Choosing moments to bound the energy of a 12-site piece of the triangular lattice in the Hubbard model

The sites, with one orbital each, lie on a triangular grid:

 1   2   3   4   5
   6           7   8
         9  10
      11  12

The 16 nearest-neighbour bonds are 1–2–3–4–5, 7–8, 9–10, 11–12, 1–6, 2–6, 4–7, 5–7, 5–8, 7–10, 9–11, 9–12 and 10–12. The Hamiltonian is H = −t Σ hᵢⱼ + U Σ nᵢ↑nᵢ↓, where hᵢⱼ = Σσ (c†ᵢσ cⱼσ + h.c.) hops along a bond. Here t = −1 and U = 2, so energies are in units of |t|.

E₀ is the lowest energy of this finite lattice model with 11 electrons. Which of 11 families of constraints raise a lower bound on it most cheaply?

Bounds are rounded outwards (lower ones down, upper ones up). Unless stated otherwise, gaps and percentages come from the printed numbers.

The one-electron levels are −2.098, −1.747, −1.292, −1 (three times), −0.358, 0.194, 0.793, 2.154, 2.436 and 2.916, so 11 free electrons leave an open shell, with five in the three orbitals at −1, at a total of −15.27. With the interaction, the best determinant found gives E₀ ≤ −10.349, and a Lanczos vector of spin 1/2 over 731,808 determinants gives E₀ ≤ −11.047. Their difference, 0.698, serves as the correlation energy.

A ground state chosen with total Sᶻ = ½ makes the matrix ⟨A†B⟩ positive semidefinite for A, B in any list of operators, and has ⟨A†(Σnᵢ − 11)⟩ = ⟨A†(Sᶻ − ½)⟩ = 0, so the least ⟨H⟩ under these conditions is a lower bound. The first list has 1, cᵢσ, nᵢ, nᵢ↑nᵢ↓, cᵢ↑cᵢ↓, the spins Sᵢ and their adjoints. Averaging over the four permutations of the sites that preserve H leaves 635 unknown moments, and the bound is −15.153. No state has the optimal moments found. They make site 7 empty, single and double with probabilities p₀ = 0.000, p₁ = 1.000 and p₂ = 0.000, for which Cauchy–Schwarz limits √(⟨h₄₇⟩² + ⟨h₅₇⟩² + ⟨h₇₈⟩² + ⟨h₇,₁₀⟩²) to √(8p₁)(√p₀ + √p₂) = 0.00, yet they have √(0.675² + 0.807² + 0.710² + 1.300²) = 1.82.

At site 2 the equations of motion are
  [c₂↑, H] = c₁↑ + c₃↑ + c₆↑ + 2n₂↓c₂↑,
  [n₂↓c₂↑, H] = 2n₂↓c₂↑ + (n₂↓c₁↑ − S⁻₂c₁↓ + c†₁↓c₂↑c₂↓) + (n₂↓c₃↑ − S⁻₂c₃↓ + c†₃↓c₂↑c₂↓) + (n₂↓c₆↑ − S⁻₂c₆↓ + c†₆↓c₂↑c₂↓).
They suggest some of these 11 candidates, each taken together with adjoints, spin-rotated images and i ↔ j:
- Hubbard operators: nᵢ↓cᵢ↑ on the 12 sites
- bond hops: c†ᵢσ cⱼσ′ on the 16 bonds
- bond pairs: cᵢσ cⱼσ′ on the 16 bonds
- spin-dressed electrons: Sᶻᵢcⱼ↑ + S⁻ᵢcⱼ↓ on the 16 bonds
- pair-dressed holes: c†ⱼ↓cᵢ↑cᵢ↓ on the 16 bonds
- exchange operators: Sᵢ·Sⱼ on the 16 bonds
- spin-dressed Hubbard operators: Sᶻᵢ(nⱼ↓ − ½)cⱼ↑ + S⁻ᵢ(nⱼ↑ − ½)cⱼ↓ on the 16 bonds
- distant spin dressings: Sᶻᵢcₖ↑ + S⁻ᵢcₖ↓ on the 12 pairs i, k two bonds apart
- distant hops: c†ᵢσ cₖσ′ on the 12 pairs i, k two bonds apart
- two-site density matrices: ρ ⪰ 0 on the 16 bonds
- three-site density matrices: ρ ⪰ 0 on the 19 connected triples

Each round tries every candidate left. The table gives the share of the remaining gap that it closes, and in brackets the moments that it adds. Of those that close at least 2% and a third of the round's largest share, the best per added moment is kept. A row ends when its family is kept, and too large means over 3500 moments. Nothing tried in round 4 reaches 2%, so we stop there. Figures for sets whose bounds aren't printed use unrounded values.

candidate | round 1 | round 2 | round 3 | round 4
Hubbard operators | 75% (278) | 71% (204)
bond hops | 77% (1588) | 70% (1540) | 32% (1540) | too large
bond pairs | 35% (656) | 25% (608) | 5% (608) | 0.2% (542)
spin-dressed electrons | 0% (1044) | 25% (970) | 65% (1349)
pair-dressed holes | 33% (933) | 10% (885) | 16% (1285) | too large
exchange operators | 0% (397) | 1% (397) | <0.1% (397) | 0.1% (373)
spin-dressed Hubbard operators | <0.1% (1120) | 7% (1046) | 16% (1349) | too large
distant spin dressings | 0% (771) | 6% (771) | 16% (1033) | too large
distant hops | 5% (1170) | 13% (1170) | 1% (1130) | 1% (1021)
two-site density matrices | 33% (74)
three-site density matrices | 68% (2567) | 53% (2493) | 51% (2433) | too large

round | added | moments | largest block | seconds for the kept set | E₀ ≥ | gap/correlation energy
1 | two-site density matrices | 709 | 29 | 0.5 | −13.803 | 395%
2 | Hubbard operators | 913 | 29 | 0.6 | −11.854 | 116%
3 | spin-dressed electrons | 2262 | 44 | 5.4 | −11.328 | 40%

The spin-dressed electrons work together with the two-site density matrices: they raise the bound by under 0.001 in round 1, but by 0.688 in round 2. Once the Hubbard operators are in, the gain from bond hops falls from 1.921 to 0.254. Leaving one family out of the final set multiplies its gap by 1.01 (two-site density matrices), 7.4 (Hubbard operators) and 2.9 (spin-dressed electrons).

Here are some uncertified moments of the optima found, beside the symmetry-averaged trial state's. Some spin correlations are left out.

moment | round 1 | round 2 | round 3 | trial state
⟨n₁⟩ | 0.927 | 1.003 | 1.006 | 1.092
⟨n₂⟩ | 0.946 | 0.932 | 0.933 | 0.907
⟨n₃⟩ | 0.821 | 0.779 | 0.804 | 0.795
⟨n₄⟩ | 0.878 | 0.839 | 0.831 | 0.752
⟨n₅⟩ | 0.976 | 0.965 | 0.993 | 1.043
⟨n₁↑n₁↓⟩ | 0.043 | 0.122 | 0.147 | 0.209
⟨n₂↑n₂↓⟩ | 0.073 | 0.112 | 0.134 | 0.135
⟨n₃↑n₃↓⟩ | 0.050 | 0.076 | 0.092 | 0.097
⟨n₄↑n₄↓⟩ | 0.025 | 0.076 | 0.094 | 0.088
⟨n₅↑n₅↓⟩ | 0.046 | 0.118 | 0.167 | 0.219
⟨h₁₂⟩ | −0.848 | −0.756 | −0.691 | −0.592
⟨h₁₆⟩ | −1.067 | −1.248 | −1.318 | −1.626
⟨h₂₃⟩ | −1.302 | −1.272 | −1.335 | −1.438
⟨h₃₄⟩ | −1.127 | −1.047 | −1.025 | −0.920
⟨h₄₅⟩ | −0.994 | −0.885 | −0.915 | −0.935
⟨S₁·S₂⟩ | – | – | −0.091 | −0.030
⟨S₁·S₆⟩ | – | – | −0.338 | −0.435
⟨S₂·S₃⟩ | – | – | −0.287 | −0.311
⟨S₃·S₄⟩ | – | – | −0.157 | −0.113

The mean occupations per one-electron orbital, each rounded on its own, are:

level | round 1 | round 2 | round 3 | trial state
−2.098 | 1.987 | 1.954 | 1.964 | 1.950
−1.747 | 1.962 | 1.922 | 1.944 | 1.936
−1.292 | 1.976 | 1.804 | 1.865 | 1.864
−1.000 | 1.524 | 1.476 | 1.487 | 1.605
−0.358 | 0.433 | 0.618 | 0.460 | 0.168
0.194 | 0.045 | 0.168 | 0.137 | 0.096
0.793 | 0.004 | 0.061 | 0.060 | 0.059
2.154 | 0.005 | 0.027 | 0.046 | 0.050
2.436 | 0.010 | 0.013 | 0.036 | 0.036
2.916 | 0.006 | 0.007 | 0.027 | 0.027

With the multipliers checked in interval arithmetic, the families kept give −11.328 ≤ E₀ ≤ −11.047. For other values of U, here is the bracket with the first list and Hubbard operators, and the share of it that one more family closes. Families that would need 1800 moments or more in the original model are left out.

U | −8 | −2 | 1 | 4 | 8 | 16
E₀ ≤ | −46.339 | −21.400 | −12.944 | −8.430 | −6.004 | −4.439
E₀ ≥ | −48.517 | −22.236 | −13.322 | −10.451 | −8.732 | −7.308
bond pairs | 0% | 0% | 4% | 3% | 2% | 0%
exchange operators | 0% | 0% | 0% | 0% | 0% | 0%
two-site density matrices | 24% | 17% | 21% | 25% | 39% | 57%